Shifting the density of four strictly correlated dipoles on 7 sites of a square lattice

A finite lattice model has four dipoles, at most one per site. The sites are A (0,0), B (1,0), C (0,1), D (5,0), E (5,1), F (6,1), G (6,2):

  A B       D
  C         E F
              G

The dipolar pair energy 216/r³ is rounded to w = 216, 76, 19, 3, 3, 2, 2, 1, 1, 1, 1 at squared distances r² = 1, 2, 5, 16, 17, 25, 26, 29, 36, 37, 40. For 0 ≤ x ≤ 0.6 the mean occupations are ρ = A 0.75 − x, B 1 − x, C 0.5, D 0.35 + x, E 0.4 + x, F 0.55, G 0.45. A plan is a mixture of configurations (lists of occupied sites) with these means, and V(x) is the least mean repulsion of any plan.

The pair energies are
    B   C D   E   F   G
A 216 216 2   2   1   1
B      76 3   3   2   1
C         2   2   1   1
D           216  76  19
E               216  76
F                   216

Lower bounds. For a potential u on the sites, let c be the least of repulsion minus summed u over the 35 configurations. Averaging over a plan gives V(x) ≥ c + Σ u_i ρ_i(x), a line of slope u_D + u_E − u_A − u_B. Each u below is optimal at the stated x, and a configuration that attains c is in brackets.
1. At x = 0, u = (352, 214, 212, 0, 57, 195, 137) has c = 512 − 973 = −461 (ABCF) and Σuρ = 775.7 − 509x, so V ≥ 314.7 − 509x.
2. At x = 0.6, u = (0, 2, 0, 215, 355, 213, 16) has c = 513 − 783 = −270 (ADEF) and Σuρ = 343.6 + 568x, so V ≥ 73.6 + 568x.
3. Lines 1 and 2 cross at x ≈ 0.22, where u = (140, 2, 0, 19, 159, 143, 2) has c = 300 − 304 = −4 (ABDF) and Σuρ = 256.8 + 36x, so V ≥ 252.8 + 36x.
4. Lines 1 and 3 cross at x ≈ 0.11, where u = (352, 214, 212, 0, 140, 278, 137) has c = 512 − 1056 = −544 (ABCF) and Σuρ = 854.55 − 426x, so V ≥ 310.55 − 426x.
5. Lines 2 and 3 cross at x ≈ 0.34, where u = (140, 142, 0, 159, 299, 283, 142) has c = 300 − 724 = −424 (ABDF) and Σuρ = 641.8 + 176x, so V ≥ 217.8 + 176x.
6. Lines 2 and 5 cross at x ≈ 0.37, where u = (140, 142, 0, 215, 355, 339, 142) has c = 300 − 836 = −536 (ABDF) and Σuρ = 714.6 + 288x, so V ≥ 178.6 + 288x.

Upper bounds. At both ends, and wherever the highest line changes, a plan attains it:
x = 0: 0.4 ABEG + 0.25 ABCF + 0.2 BCDF + 0.1 ABDF + 0.05 BCDG costs 0.4·299 + 0.25·512 + 0.2·160 + 0.1·300 + 0.05·102 = 314.7.
Lines 1 and 4, x = 4.15/83 = 0.05: 0.45 ABEG + 0.3 BCDF + 0.15 ABCF + 0.05 ABDF + 0.05 ACDF costs 0.45·299 + 0.3·160 + 0.15·512 + 0.05·300 + 0.05·298 = 289.25.
Lines 4 and 3, x = 57.75/462 = 0.125: 0.45 ABEG + 0.375 BCDF + 0.075 ACEF + 0.05 ABDF + 0.05 ACDF costs 0.45·299 + 0.375·160 + 0.075·438 + 0.05·300 + 0.05·298 = 257.3.
Lines 3 and 5, x = 35/140 = 0.25: 0.3 BCDF + 0.25 ADEG + 0.2 ABEG + 0.2 BCEF + 0.05 ABDF costs 0.3·160 + 0.25·316 + 0.2·299 + 0.2·300 + 0.05·300 = 261.8.
Lines 5 and 6, x = 39.2/112 = 0.35: 0.35 ADEG + 0.3 BCEF + 0.2 BCDF + 0.1 BDEG + 0.05 ABDF costs 0.35·316 + 0.3·300 + 0.2·160 + 0.1·318 + 0.05·300 = 279.4.
Lines 6 and 2, x = 105/280 = 0.375: 0.325 ADEG + 0.275 BCEF + 0.225 BCDF + 0.125 BDEG + 0.05 ADEF costs 0.325·316 + 0.275·300 + 0.225·160 + 0.125·318 + 0.05·513 = 286.6.
x = 0.6: 0.45 CDEF + 0.35 BDEG + 0.1 ADEG + 0.05 ADEF + 0.05 BCEF costs 0.45·513 + 0.35·318 + 0.1·316 + 0.05·513 + 0.05·300 = 414.4.
Mixing neighbouring plans attains it in between, so V is exact throughout. Its greatest sag below its end-to-end chord is 94.44, and relative to that the largest gap was 64% with 2 lines, 13% with 3 or 4 and 2.1% with 5.

At a kink two potentials are optimal, so their difference stops a combination of counts n from fluctuating:
x | slope | in every optimal plan
0.05 | −509 → −426 | n(EF) = 1
0.125 | −426 → 36 | 3n(DE) + n(FG) = 4
0.25 | 36 → 176 | n(AC) = 1
0.35 | 176 → 288 | n(DEF) = 2
0.375 | 288 → 568 | 10n(AB) + 9n(FG) = 19
For any bias b between −426 and 36, V(x) − bx is least at x = 0.125.